A moment bootstrap for the t–J model on the decorated diamond lattice at n = 1/4

Spin-½ electrons move on an infinite three-dimensional lattice with sites A, B, C, D, E and F in each cell, and the operators c are projected so that no site is doubly occupied. Each cell's bonds, with the far end's cell offset in brackets, are A–C, B–C, B–D, B–E, B–F, D–A(1,0,0), E–A(0,1,0), F–A(0,0,1). Coordination numbers are 4 for A and B, and 2 for C, D, E and F.

  H = Σ_bonds [−t T_ij + J(S_i·S_j − (1/4) n_i n_j)],

with T_ij = Σ_σ (c†_iσ c_jσ + h.c.), n_i = n_i↑ + n_i↓ and S_i the spin at i. Here t = 1 and J = 0.5. There are n = 1/4 electrons per site, or 3/2 per cell, and e is the ground-state energy per site. Which families of operators raise the lower bound on e most?

Bounds on e are rounded outwards (lower ones down, upper ones up). Gaps and percentages come from the rounded bounds.

For any operators O_a, the matrix ⟨O_a† O_b⟩ is positive semidefinite. The expectation values (moments) of a ground state averaged over the symmetries of H obey this. So the least energy of all symmetric moments that do, and that have the given density, is a lower bound, which a sum of squares certifies. Sites are named by position, so B100 is site B of cell (1,0,0). The equations of motion
  [c↑(A111), H] = −[c↑(D011) + c↑(E101) + c↑(F110) + c↑(C111)] − 0.125 [n(D011) + n(E101) + n(F110) + n(C111)] c↑(A111) + 0.25([S(D011) + S(E101) + S(F110) + S(C111)]·σ c(A111))↑ + 0.5 n(A111) [c↑(D011) + c↑(E101) + c↑(F110) + c↑(C111)] − (S(A111)·σ [c(D011) + c(E101) + c(F110) + c(C111)])↑,
  [c↑(C000), H] = −[c↑(A000) + c↑(B000)] − 0.125 [n(A000) + n(B000)] c↑(C000) + 0.25([S(A000) + S(B000)]·σ c(C000))↑ + 0.5 n(C000) [c↑(A000) + c↑(B000)] − (S(C000)·σ [c(A000) + c(B000)])↑
suggest which O to try, with σ the Pauli matrices.

Positive density matrices on single bonds, kept throughout, give e ≥ −0.70711. At that optimum the amplitudes g = ⟨c†_i↑ c_j↑⟩ around site A have Σg² = 4 × 0.1326² ≈ 0.070, within Pauli's limit ⟨n↑⟩(1 − ⟨n↑⟩) = 0.1875 × 0.8125 ≈ 0.152. Operators are taken from windows: those of radius 0 to 4, counted in bonds, around the sites B000 C000 D000 hold 3, 7, 15, 27 and 51 sites. Taking as O every c_i and c†_i in the largest window gives −0.63959. That optimum has Σg² = 4 × 0.116² ≈ 0.054. The site is empty, spin up or spin down with probabilities 0.633, 0.1835 and 0.1835, and Cauchy–Schwarz limits Σg² to 0.633 × 0.1835 ≈ 0.116. With windows of radius 0, 1, 2, 3 and 4 this bound is −0.70711, −0.69384, −0.64837, −0.64270 and −0.63959.

Upper bounds come from trial states. Uncorrelated sites, filled at random, have energy −1/96. A Fermi sea with one fixed spin direction on each site (a net spin of 0.12 per site) gives e ≤ −0.54167. Separate rods holding 7/8 of the bonds, in matrix-product states of bond dimension 50, give e ≤ −0.51326. A gap is the distance from a lower bound to −0.54167, relative to the energy −1/96 + 0.54167 ≈ 0.53125 gained over the uncorrelated sites.

Each round now tries every remaining family and keeps the best. One-site operators fill the window of radius 4, and the others that of radius 3, which has 26 bonds. Here a pair i, j is a bond; a triple i, j, k is any three connected sites; l is two bonds from i; ñ_i = n_i − 2/3. Adjoints and all spin components are included. The 5-site ρ is the density matrix of the sites B000 C000 D000 E000 F000. A ground state also has ⟨[H, O]⟩ = 0, which is tried for number-conserving O of low degree whose equation needs no new moments. Trials above a size limit were skipped. Each entry is the rise of the rounded lower bound, in percent of the distance 0.09792 from −0.63959 to the upper bound, and 0 stands for anything under 0.05.
family | new moments at first | round 1 | round 2 | round 3 | round 4
{n_i, S_i, c†_i c_j} | 268 | 16.9 | 5.9 | 3.6 | not tried
c_i c_j | 44 | 0 | 0 | 0 | 0
ñ_i c_j | 169 | 15.8 | 8.4 | 5.0 | kept
S_i c_j | 240 | 40.4 | kept | kept | kept
S_i S_j | 64 | 0 | 0 | 0 | 0
ñ_i ñ_j c_k | 543 | 0.1 | 3.5 | not tried | not tried
c_i c_j c_k | 207 | 0 | 0 | 0 | not tried
S_i c_l | 409 | 11.1 | 11.5 | kept | kept
5-site ρ | 51 | 14.1 | 5.5 | 3.6 | 0.5
⟨[H, O]⟩ = 0 | 0 | no equations | no equations | 0.1 | 0.3
Once S_i c_j is in, the gain from ñ_i ñ_j c_k grows from 0.1% to 3.5%.

In the ladder each row adds to those above it. The last columns are some uncertified means at one optimum. Sums and limits use their unrounded values.
added | moments | largest matrix | seconds for this solve alone | lower bound | gap | T_ij | S_i·S_j | n_i n_j | Σg² | its Cauchy–Schwarz limit
bonds only | 5 | 2 | <0.1 | −0.70711 | 31% | 0.530 | 0.000 | 0.000 | 0.070 | 0.117
c_i | 49 | 51 | <0.1 | −0.63959 | 18% | 0.464 | −0.023 | 0.031 | 0.054 | 0.116
S_i c_j | 289 | 103 | 0.9 | −0.60000 | 11% | 0.442 | −0.007 | 0.041 | 0.049 | 0.116
S_i c_l | 1023 | 183 | 12 | −0.58876 | 8.9% | 0.430 | −0.011 | 0.045 | 0.046 | 0.116
ñ_i c_j | 1466 | 235 | 23 | −0.58388 | 7.9% | 0.429 | −0.010 | 0.028 | 0.046 | 0.116
5-site ρ | 1500 | 235 | 28 | −0.58336 | 7.8% | 0.429 | −0.010 | 0.029 | 0.046 | 0.116

From the bound −0.58336 after round 4, leaving out c_i costs 0.04878; S_i c_j costs 0.01108; S_i c_l costs 0.00803; ñ_i c_j costs 0.00184; 5-site ρ costs 0.00052.

The gap 0.04169 of the best bound splits among the terms of H by the difference of their uncertified means:
term | coefficient per site | mean in the bound | in the best trial state | part of the gap
T_ij | −4/3 | 0.4287 | 0.4063 | 0.030
S_i·S_j | 2/3 | −0.0105 | 0.0073 | 0.012
n_i n_j | −1/6 | 0.0286 | 0.0291 | −0.00008

Result: −0.58336 ≤ e ≤ −0.54167, a gap of 7.8%.